12 repelling beads joined by 16 springs

Classical beads a to l move in three dimensions. Each of the springs ab, ae, ag, bc, bd, bh, de, di, ef, el, fg, fi, gh, gk, hi, ij has the energy r²/2, and each of the 66 pairs of beads adds 1/r², r being their distance. Springs can cross. Enclose the lowest energy E₀.

Bounds are rounded outwards (lower ones down, upper ones up), the best c down, and energies in other dimensions up. Gaps come from the printed bounds.

For any w > 0, 1/r² ≥ m(w) − wr²/2 with m = √(2w), and equality at w = 2/r⁴. Giving each pair a weight w leaves Σ m(w) plus a quadratic form in the positions, with the matrix Ω = L − L(w), where L is the springs' graph Laplacian and L(w) that of the weights. So Ω ⪰ 0 proves E₀ ≥ Σ m(w).

Equal weights. The degrees are 3, 4, 1, 3, 4, 3, 4, 3, 4, 1, 1, 1, and det(λ − L) = λ(λ² − 8λ + 9)(λ³ − 8λ² + 17λ − 8)³. Its lowest nonzero root, 0.6571, must cover the eigenvalue 12w of L(w), so w = 0.05475 (rounded down) and E₀ ≥ 21.83.

Paths. There are 16, 24, 16, 10 pairs at graph distances D = 1, 2, 3, 4. Try w = c/D⁴. By Cauchy–Schwarz a pair's r² is at most D times the sum of r² along a shortest path, so it loads each spring there by c/D³, shared equally among such paths. The loads, divided by c, are
bc el gk ij: 1 + 3/8 + 3/27 + 4/64 = 1.5486
ab ae ag bd bh de di ef fg fi gh hi: 1 + 3/8 + 3/27 + 2/64 = 1.5174
Loads up to 1 keep Ω ⪰ 0, so c ≈ 0.6457. The unrounded c gives m ≈ 1.1364, 0.2841, 0.1263, 0.0710 and E₀ ≥ 27.73. Testing Ω directly allows c = 0.7258, for 29.40.

Free weights. E is convex in the Gram matrix of the beads, so its minimum in 11 dimensions is easy to find, and its unrounded distances give the best w, here rounded down.
pairs | D | r | w | m
ab ae ag bd bh de di ef fg fi gh hi | 1 | 1.405 | 0.513 | 1.0129
bc el gk ij | 1 | 1.368 | 0.571 | 1.0686
ac ak al cd ch dj dl fj fk fl hj hk | 2 | 2.524 | 0.0492 | 0.3137
ad af ah df dh fh | 2 | 1.833 | 0.176 | 0.5933
be bg bi eg ei gi | 2 | 2.119 | 0.0991 | 0.4452
ai bf dg eh | 3 | 2.421 | 0.0582 | 0.3412
bj bk bl ce cg ci ej ek gj gl ik il | 3 | 3.331 | 0.0162 | 0.1800
aj cf dk hl | 4 | 3.788 | 0.00971 | 0.1394
cj ck cl jk jl kl | 4 | 4.353 | 0.00557 | 0.1055
Ω has the diagonal 0.717, 1.486, 0.206, 0.717, 1.486, 0.717, 1.486, 0.717, 1.486, 0.206, 0.206, 0.206, and exact elimination finds only the positive pivots 0.717, 1.16, 0.07, 0.441, 0.573, 0.435, 0.717, 0.104, 0.07, 0.001, 0.0009. So E₀ ≥ 31.140. Weights of 14 digits (0.01 s) give 31.165142, and with the best of 150 descents in 3D,
31.165142 ≤ E₀ ≤ 31.165143.

Relative to the upper bound, the gap is 30% with equal weights, 11% with paths, 5.7% with the best c and under 0.0001% with free weights. The relaxed optimum spans 3 dimensions (numerically), with Σx² = 13.4, 13.4, 13.4 along its principal axes. The best energies found in 1D (57.7669) and in 2D (35.2163) obey the same bound.